Local energies of the spin-3/2 Ising sawtooth chain with a field along x

Each cell n ∈ ℤ has spins aₙ and bₙ of length 3/2 (ħ = 1), and

H = Σₙ [aᶻₙbᶻₙ + bᶻₙaᶻₙ₊₁ + aᶻₙaᶻₙ₊₁ − 1.5 (aˣₙ + bˣₙ)].

Bound the ground-state energy per cell, e, by Barta's inequality with Jastrow functions.

Bounds are rounded outwards (lower ones down, upper ones and ⟨H⟩ up). Gaps come from the printed bounds.

No off-diagonal element in the z basis is positive. The ground state is then nonnegative, so for any ψ > 0, e is an average of the local energy Hψ/ψ per cell over configurations, and at least its minimum. For spins of length s and z component m, put ψ = φ Π √binomial(2s, s + m). A step from m to m ± 1 then contributes s ∓ m in place of a square root. A pattern lists the sites in the order a₁, b₁, a₂, … and repeats. Single and double arrows are m = ±½ and ±3/2.

For φ = 1 the local energy is 2.25 on ⇑⇑, −0.75 on ⇑↑, −3.75 on ⇑↓, −6.75 on ⇑⇓, −4.75 on ↑↓ and −5.75 on ↑⇓, and a search of all patterns finds nothing lower than −6.75.

For φ = Πₙ u^((aᶻₙ)²) v^((bᶻₙ)²), lowering aᶻₙ multiplies φ by u^(−2aᶻₙ + 1); lowering bᶻₙ, by v^(−2bᶻₙ + 1) (with the values before the move).

pattern | local energy | at u = 10/7, v = 6/5
⇑⇑ | 6.75 − 2.25(u⁻² + v⁻²) | 4.0850
⇑↑ | 2.25 − 2.25u⁻² − 0.75v² | 0.0675
⇑↓ | −0.75 − 2.25u⁻² − 0.75v² | −2.9325
⇑⇓ | −2.25 − 2.25(u⁻² + v⁻²) | −4.9150
↑↓ | −3.25 − 0.75(v² + u²) | −5.8606
⇑↑⇓↑ | −3.75 − 2.25u⁻² − 0.75v² | −5.9325
↑⇑⇓⇑ | −3 − 1.125u⁻² − 2.25v⁻² − 0.375u² | −5.8791

Each piece of the local energy depends on at most three consecutive spins, so a configuration is a path through overlapping words, and the lowest is a cycle. The table shows a few, including the lowest from a search of them all, the pattern ⇑↑⇓↑, so e ≥ −5.9325.

For φ = Πₙ u^((aᶻₙ)²) v^(2 (aᶻₙbᶻₙ + bᶻₙaᶻₙ₊₁)) w^(2 aᶻₙaᶻₙ₊₁) t^((bᶻₙ)²), lowering aᶻₙ multiplies φ by u^(−2aᶻₙ + 1) v^(−2bᶻₙ₋₁ − 2bᶻₙ) w^(−2aᶻₙ₋₁ − 2aᶻₙ₊₁); lowering bᶻₙ, by v^(−2aᶻₙ − 2aᶻₙ₊₁) t^(−2bᶻₙ + 1).

pattern | local energy | at u = 22/19, v = 17/19, w = 7/8, t = 15/14
⇑⇑ | 6.75 − 2.25(u⁻²v⁻⁶w⁻⁶ + v⁻⁶t⁻²) | −4.3584
⇑↑ | 3.75 − 2.25u⁻²v⁻²w⁻⁶ − 1.5v⁻⁶ − 0.75v⁶t² | −4.2863
⇑↓ | 0.75 − 2.25u⁻²v²w⁻⁶ − 0.75v⁻⁶t² − 1.5v⁶ | −4.6912
⇑⇓ | −2.25 − 2.25(u⁻²v⁶w⁻⁶ + v⁶t⁻²) | −5.1741
⇑⇑↓⇑ | 0.75 − 1.125u⁻²v⁻⁶w² − 2.25v⁻²t⁻² − 0.75v⁶w⁶ − 0.375u²v⁻⁶w⁻⁶ | −5.3066
⇑↑⇓↑ | −3.75 − 1.125(u⁻²v⁻²w⁶ + u⁻²v²w⁶) − 0.75t² | −5.3829
⇑↓↓↓ | −1.25 − 1.125u⁻²v²w² − 0.75(v⁻²t² + v⁻²w⁶) − 1.5v² − 0.375u²v²w⁻⁶ | −5.3579
⇑↑⇓↑⇑↓↓↓ | −2.5 − 1.125u⁻²w⁴ − 0.5625u⁻²v²w⁶ − 0.375(v⁻²t² + v⁻²w⁶ + t²) − 0.75v² − 0.1875u²v²w⁻⁶ | −5.3699
⇑↑⇓↑⇑⇓↓⇓ | −3 − 1.125(u⁻²v²w⁴ + v²t⁻²) − 0.5625u⁻²v²w⁶ − 0.375(v⁻⁶w⁶ + t²) − 0.1875u²v⁶w⁻⁶ | −5.3749

With words of five spins, the search finds no cycle below the pattern ⇑↑⇓↑, so e ≥ −5.3829.

A matrix-product state of bond dimension 32 gives e ≤ −5.158. Each row below optimizes one factor for every product of z components of its type and of even degree. Distances count places in the order above. The factors printed above were simplified, so a row of the same type can do better. A gap is the distance to −5.158 as a fraction of |e| ≈ 5.158.

products | factors | e ≥ | gap | some lowest patterns | ⟨H⟩ in ψ | time
one site | 2 | −5.896 | 14% | ↓⇑, ⇑↑⇓↑, ⇑↑⇓↓ | −4.051 | 0.01 s
pairs, distance ≤ 1 | 4 | −5.882 | 14% | ↓⇑, ⇑↑⇓↑ | −4.373 | 0.01 s
pairs, distance ≤ 2 | 6 | −5.361 | 3.9% | ⇑⇑↓⇑, ⇑↓↓↓, ⇑↑⇓↑⇑↓↓↓ | −5.079 | 0.09 s
pairs, distance ≤ 3 | 8 | −5.348 | 3.7% | ⇑↑⇓↑, ⇑↓↓↓, ⇑↓⇓↓ | not computed | 0.3 s
degree ≤ 4, distance ≤ 1 | 10 | −5.746 | 11% | ↑↓, ↓⇑, ⇑⇑⇓⇑ | −4.587 | 0.07 s
degree ≤ 4, distance ≤ 2 | 24 | −5.277 | 2.3% | ⇑⇓, ⇑↑↑↑, ⇑⇑↑⇑⇑↓ | −5.097 | 3 s

So local energies and that state give −5.277 ≤ e ≤ −5.158. The lower bound comes from the optimized factors of the row “degree ≤ 4, distance ≤ 2”, by a separate certificate that is not printed. For comparison, locally translation-invariant density matrices on three spins give e ≥ −5.261 (0.04 s). Altogether, with those density matrices, −5.261 ≤ e ≤ −5.158.